Counting the bound states of the well e^(−r) − r e^(−2r)

In the continuum in three dimensions, H = −∇² + V(r) (ħ = 1, mass ½), with V(r) = −200(e^(−r) − r e^(−2r)). For E = 0, −9 and −30, limit the number N(ℓ) of levels below E with angular momentum ℓ, and the total Σ(2ℓ + 1)N(ℓ).

Limits and their constants are rounded outwards to the digits shown (lower ones down, upper ones up), before being turned into whole counts. The tables' limits and the percentages come from the printed numbers.

In t = ln r, N(ℓ) counts the levels of −d²/dt² − q below −λ², where λ = ℓ + ½ and q = r²(E − V). At E = 0, q = 200r²(1 − r e^(−r))e^(−r), which peaks at r ≈ 2.4. As q ≤ 81.76 ≤ 9.5², only ℓ ≤ 8 can count (Hardy). Each nodal interval needs its own share of ∫q₊^p dt, where q₊ = max(q, 0) (Bargmann for p = 1, otherwise Glaser–Martin–Grosse–Thirring):
∫q₊ dt = 150, times 1/2, gives N ≤ 75.00/λ
∫q₊² dt = 5359375/648 ≈ 8270.6, times 3/16, gives N ≤ 1551/λ³
∫q₊⁴ dt ≈ 3.7724×10⁷, times 945/8192, gives N ≤ 4352000/λ⁷
∫√q₊ dt ≈ 24.871, times 2/π, gives N ≤ 15.84, as V is monotonic (Calogero–Cohn)
Solvable wells in t, with y ∝ r^b, give both limits. Morse's c + A(2y − y²) has ⌈(√A − √(λ² − c))/|b| − ½⌉ levels. Pöschl and Teller's c + Ay/(1 + y)² has ⌈(√(A + b²/4) − 2√(λ² − c))/b − ½⌉ levels. A negative count means none. Interval arithmetic proves:
(a) Aimed at ℓ = 6, y = (r/2.4)^(2/3) allows q ≥ −91.4 + 170(2y − y²), so N ≥ ⌈19.057 − 3√(λ² + 91.4)/2⌉.
(b) Aimed at ℓ = 0, y = r/2.8 allows q ≥ −4.55 + 72(2y − y²), so N ≥ ⌈7.985 − √(λ² + 4.55)⌉.
(c) Aimed at ℓ = 6, y = (r/2.2)^(5/2) allows q ≤ 18.53 + 268y/(1 + y)², so N ≤ ⌈6.068 − 4√(λ² − 18.53)/5⌉ for λ² > 18.53.
(d) Aimed at ℓ = 0, y = (r/1.7)² allows q ≤ 0.14 + 440y/(1 + y)², so N ≤ ⌈10.000 − √(λ² − 0.14)⌉.
The table has the three integral limits that depend on λ, which are to be rounded down, and the lettered ones, which are to be rounded up. Then come the range that all the limits prove, Calogero and Cohn's included, and the true N from a validated node count.
ℓ | p=1 | p=2 | p=4 | (a) | (b) | (c) | (d) | proved | N
0 | 150 | 12500 | 558000000 | 4.69 | 5.79 | none | 9.67 | 6–10 | 8
1 | 50.0 | 460 | 255000 | 4.54 | 5.37 | none | 8.55 | 6–9 | 7
2 | 30.0 | 99.3 | 7140 | 4.23 | 4.69 | none | 7.53 | 5–8 | 6
3 | 21.5 | 36.2 | 677 | 3.78 | 3.88 | none | 6.53 | 4–7 | 5
4 | 16.7 | 17.1 | 117 | 3.20 | 3.005 | 5.02 | 5.52 | 4–6 | 4
5 | 13.7 | 9.33 | 28.6 | 2.51 | 2.08 | 3.33 | 4.52 | 3–4 | 3
6 | 11.6 | 5.65 | 8.88 | 1.71 | 1.14 | 2.18 | 3.52 | 2–3 | 2
7 | 10.0 | 3.68 | 3.27 | 0.83 | 0.18 | 1.16 | 2.51 | 1–2 | 1
8 | 8.83 | 2.53 | 1.36 | −0.14 | −0.78 | 0.21 | 1.51 | 0–1 | 1
The total, 221, is bracketed by 6 + 18 + 25 + 28 + 36 + 33 + 26 + 15 = 187 and 10 + 27 + 40 + 49 + 54 + 44 + 39 + 30 + 17 = 310. For ℓ ≤ 8, Bargmann alone allows 1313, and all the integrals 601. Numerically, as λ rises from ½, N drops at λ ≈ 0.7256, 1.9975, 3.1555, 4.2504, 5.3124, 6.3657, 7.4286 and 8.5095. These have Σλ ≈ 37.7452 and Σλ³ ≈ 1550.56, which are 50% and 99.97% of their Lieb–Thirring limits, 75.00 and 1551.

At E = −9, q = −9r² + 200r²e^(−r) − 200r³e^(−2r), which peaks at r ≈ 1.6 and vanishes at 2.93. As q ≤ 46.96 ≤ 7.5², only ℓ ≤ 6 can count. The integrals are about 72.824, 2363.7, 3618200 and 15.594, so N ≤ 36.42/λ, 443.2/λ³, 417400/λ⁷ and 9.93.
(a) Aimed at ℓ = 0, y = (r/1.6)^(5/4) allows q ≥ −1.76 + 48(2y − y²), so N ≥ ⌈5.042 − 4√(λ² + 1.76)/5⌉.
(b) Aimed at ℓ = 4, y = (r/1.4)³ allows q ≤ 12.55 + 160y/(1 + y)², so N ≤ ⌈3.746 − 2√(λ² − 12.55)/3⌉ for λ² > 12.55.
(c) Aimed at ℓ = 0, y = (r/1.2)² allows q ≤ 0.16 + 220y/(1 + y)², so N ≤ ⌈6.934 − √(λ² − 0.16)⌉.
ℓ | p=1 | p=2 | p=4 | (a) | (b) | (c) | proved | N
0 | 72.9 | 3550 | 53500000 | 3.90 | none | 6.64 | 4–7 | 5
1 | 24.3 | 132 | 24500 | 3.44 | none | 5.49 | 4–6 | 4
2 | 14.6 | 28.4 | 684 | 2.77 | none | 4.47 | 3–5 | 3
3 | 10.5 | 10.4 | 64.9 | 2.04 | none | 3.46 | 3–4 | 3
4 | 8.10 | 4.87 | 11.2 | 1.28 | 1.90 | 2.46 | 2 | 2
5 | 6.63 | 2.67 | 2.75 | 0.51 | 0.95 | 1.45 | 1 | 1
6 | 5.61 | 1.62 | 0.86 | −0.27 | 0.12 | 0.45 | 0 | 0
The total, 82, is bracketed by 4 + 12 + 15 + 21 + 18 + 11 = 81 and 7 + 18 + 25 + 28 + 18 + 11 = 107.

At E = −30, q = 10r²(−3 + 20e^(−r) − 20r e^(−2r)), which peaks at r ≈ 0.83 and vanishes at 1.49. As q ≤ 17.67 ≤ 4.5², only ℓ ≤ 3 can count. The integrals are about 25.847, 319.59, 70464 and 9.0051, so N ≤ 12.93/λ, 59.93/λ³, 8129/λ⁷ and 5.74.
(a) Aimed at ℓ = 0, y = (r/0.83)^(5/4) allows q ≥ −1.6 + 19(2y − y²), so N ≥ ⌈2.987 − 4√(λ² + 1.6)/5⌉.
(b) Aimed at ℓ = 2, y = (r/0.73)^(5/2) allows q ≤ 1.9 + 68y/(1 + y)², so N ≤ ⌈2.837 − 4√(λ² − 1.9)/5⌉ for λ² > 1.9.
(c) Aimed at ℓ = 0, y = r/0.83 allows q ≤ 18(2y − y²), so N ≤ ⌈3.743 − λ⌉.
ℓ | p=1 | p=2 | p=4 | (a) | (b) | (c) | proved | N
0 | 25.9 | 480 | 1050000 | 1.89 | none | 3.25 | 2–4 | 3
1 | 8.62 | 17.8 | 476 | 1.41 | 2.37 | 2.25 | 2–3 | 2
2 | 5.18 | 3.84 | 13.4 | 0.74 | 1.17 | 1.25 | 1–2 | 1
3 | 3.70 | 1.40 | 1.27 | 0.009 | 0.27 | 0.25 | 1 | 1
The total, 21, is bracketed by 2 + 6 + 5 + 7 = 20 and 4 + 9 + 10 + 7 = 30.